Effective mass along ∇x from the ground state's density, in a hexagonal lattice with space group P312

In the infinite continuum, H = −∇² + (∇²√ρ)/√ρ has ground state √ρ, where

ρ = 1 − 0.1 C₁ + 0.15 C₂
C₁ = sin x − sin y − sin(x − y)
C₂ = cos(2x − y + z) + cos(x − 2y − z) + cos(x + y − z)

The coordinates are the phases of the reciprocal basis vectors, in which ∇² = ∂x² + ∂x∂y + ∂y² + 0.25∂z². For small k along ∇x the lowest band is φ|k|². Bound φ = m/m*, which is also a mean-field condensate's superfluid fraction at this density.

Bounds and percentage ranges are rounded outwards (lower limits down, upper ones up). Percentages come from the printed numbers.

For periodic u, the state √ρ exp(iκ(x + u)) has energy κ²J, where J = ⟨ρ|∇(x + u)|²⟩ is a mean over the cell. The best u is exact to order κ², so φ = min J. Subdividing the cell proves 0.29 ≤ ρ ≤ 1.71, so φ ≥ 0.29. By Cauchy–Schwarz, any conserved current also gives a lower bound. A uniform one gives φ ≥ 1/⟨1/ρ⟩ ≥ 0.94. At fixed x, ρ averages to 1 − 0.1 sin x, so the best u(x) gives the harmonic mean of that, φ ≤ 0.995.

Any u has a residual r = ∇·ρ∇(x + u), and correcting it would lower J by exactly ⟨r (−∇·ρ∇)⁻¹ r⟩. Replacing ρ there by its extremes puts the minimum between J − R/0.29 and J − R/1.71, where R = ⟨r (−∇²)⁻¹ r⟩. These 21 waves are needed, with −∇²f = tf:

wave | t | mean square
f₁ = cos x | 1 | 1/2
f₂ = cos y + cos(x − y) | 1 | 1
f₃ = sin(2x − y + z) + sin(x + y − z) | 3.25 | 1
f₄ = sin x | 1 | 1/2
f₅ = sin y + sin(x − y) | 1 | 1
f₆ = cos x cos z | 1.25 | 1/4
f₇ = cos(y − z) + cos(x − y + z) | 1.25 | 1
f₈ = cos(y + z) + cos(x − y − z) | 1.25 | 1
f₉ = sin(2x − y) + sin(x + y) | 3 | 1
f₁₀ = sin 2x | 4 | 1/2
f₁₁ = sin(2x − y − 2z) + sin(x + y + 2z) | 4 | 1
f₁₂ = sin 2y + sin(2x − 2y) | 4 | 1
f₁₃ = cos 2x cos z | 4.25 | 1/4
f₁₄ = cos(2y − z) + cos(2x − 2y + z) | 4.25 | 1
f₁₅ = cos(2y + z) + cos(2x − 2y − z) | 4.25 | 1
f₁₆ = cos(3x − y + z) + cos(2x + y − z) | 7.25 | 1
f₁₇ = cos(3x − 2y + z) + cos(x + 2y − z) | 7.25 | 1
f₁₈ = cos(2x − 3y − z) + cos(x − 3y − z) | 7.25 | 1
f₁₉ = sin 3x | 9 | 1/2
f₂₀ = sin 3y + sin(3x − 3y) | 9 | 1
f₂₁ = sin(4x − 2y + 2z) + sin(2x + 2y − 2z) | 13 | 1

∇x·∇C₁ = f₁ − 0.5 f₂ and ∇x·∇C₂ = −1.5 f₃. So u = 0 has r = −0.1 f₁ + 0.05 f₂ − 0.225 f₃ and R = 0.1²×(1/2)/1 + 0.05²×1/1 + 0.225²×1/3.25 ≈ 0.023077, giving 0.920 ≤ φ ≤ 0.987, which gains nothing from below. Next vary u in f₁, f₂ and f₃.

−∇·(C₁∇f₁) = (1/4) f₅ − (3/4) f₉ + f₁₀
−∇·(C₂∇f₁) = −(1/4) f₇ + (1/2) f₁₅ + (5/4) f₁₆
−∇·(C₁∇f₂) = −(1/2) f₄ + (1/4) f₅ + (3/4) f₉ − f₁₂
−∇·(C₂∇f₂) = −(1/2) f₆ − (1/4) f₈ + f₁₃ + (1/2) f₁₄ + (5/4) f₁₇ + (5/4) f₁₈
−∇·(C₁∇f₃) = −(7/4) f₆ + (7/8) f₇ + (13/4) f₁₃ − (13/8) f₁₄ − (19/8) f₁₆ + (19/8) f₁₇
−∇·(C₂∇f₃) = f₁₁ + (9/2) f₁₉ + (9/4) f₂₀ + (13/4) f₂₁

With coefficients c₁, c₂ and c₃, J = 1 + 0.1 c₁ − 0.1 c₂ + 0.45 c₃ + 0.5 c₁² + c₂² + 3.25 c₃². Near its minimum, u = −0.1 f₁ + 0.05 f₂ − 0.07 f₃ has J ≈ 0.97693 and
r = 0.0025 f₃ − 0.0025 f₄ − 0.00125 f₅ + 0.016 f₆ − 0.009875 f₇ + 0.001875 f₈ + 0.01125 f₉ − 0.01 f₁₀ + 0.0105 f₁₁ − 0.005 f₁₂ − 0.03025 f₁₃ + 0.007625 f₁₄ + 0.0075 f₁₅ + 0.035375 f₁₆ − 0.026 f₁₇ − 0.009375 f₁₈ + 0.04725 f₁₉ + 0.023625 f₂₀ + 0.034125 f₂₁.
Then R ≈ 0.000861 (its largest parts being 20% from f₁₆, 14% from f₁₉ and 11% from f₁₇), so 0.9739 ≤ φ ≤ 0.9765. The best u has the symmetry of ∇x·∇ρ, and all such waves up to a cutoff give:

symmetrized waves in u | J ≤ | φ ≥ | φ ≤ | width/(1 − φ) | time
34 with t ≤ 3.25 | 0.9768 | 0.9743 | 0.9764 | 8.7% | 1 ms
76 with t ≤ 6.25 | 0.9767 | 0.9746 | 0.9763 | 7.1% | 18 ms
171 with t ≤ 10.25 | 0.97612 | 0.97569 | 0.97605 | 1.5% | 20 ms
301 with t ≤ 15.25 | 0.975997 | 0.975931 | 0.975986 | 0.23% | 22 ms

So 1.024604 ≤ m*/m ≤ 1.024663. Second order in ρ − 1 gives 1 − 0.023077, which is provably too high, by 3.9% to 4.2% of 1 − φ. Along ∇z, φ lies in [0.9973, 0.9974], so that direction is lighter.

Changing the modulation gives:

ρ | second order | certified φ
1 − 0.05 C₁ + 0.075 C₂ | 0.9942 | [0.9941, 0.9942]
1 + 0.15 C₂ | 0.9844 | [0.9841, 0.9842]
1 − 0.1 C₁ | 0.9925 | [0.9924, 0.9925]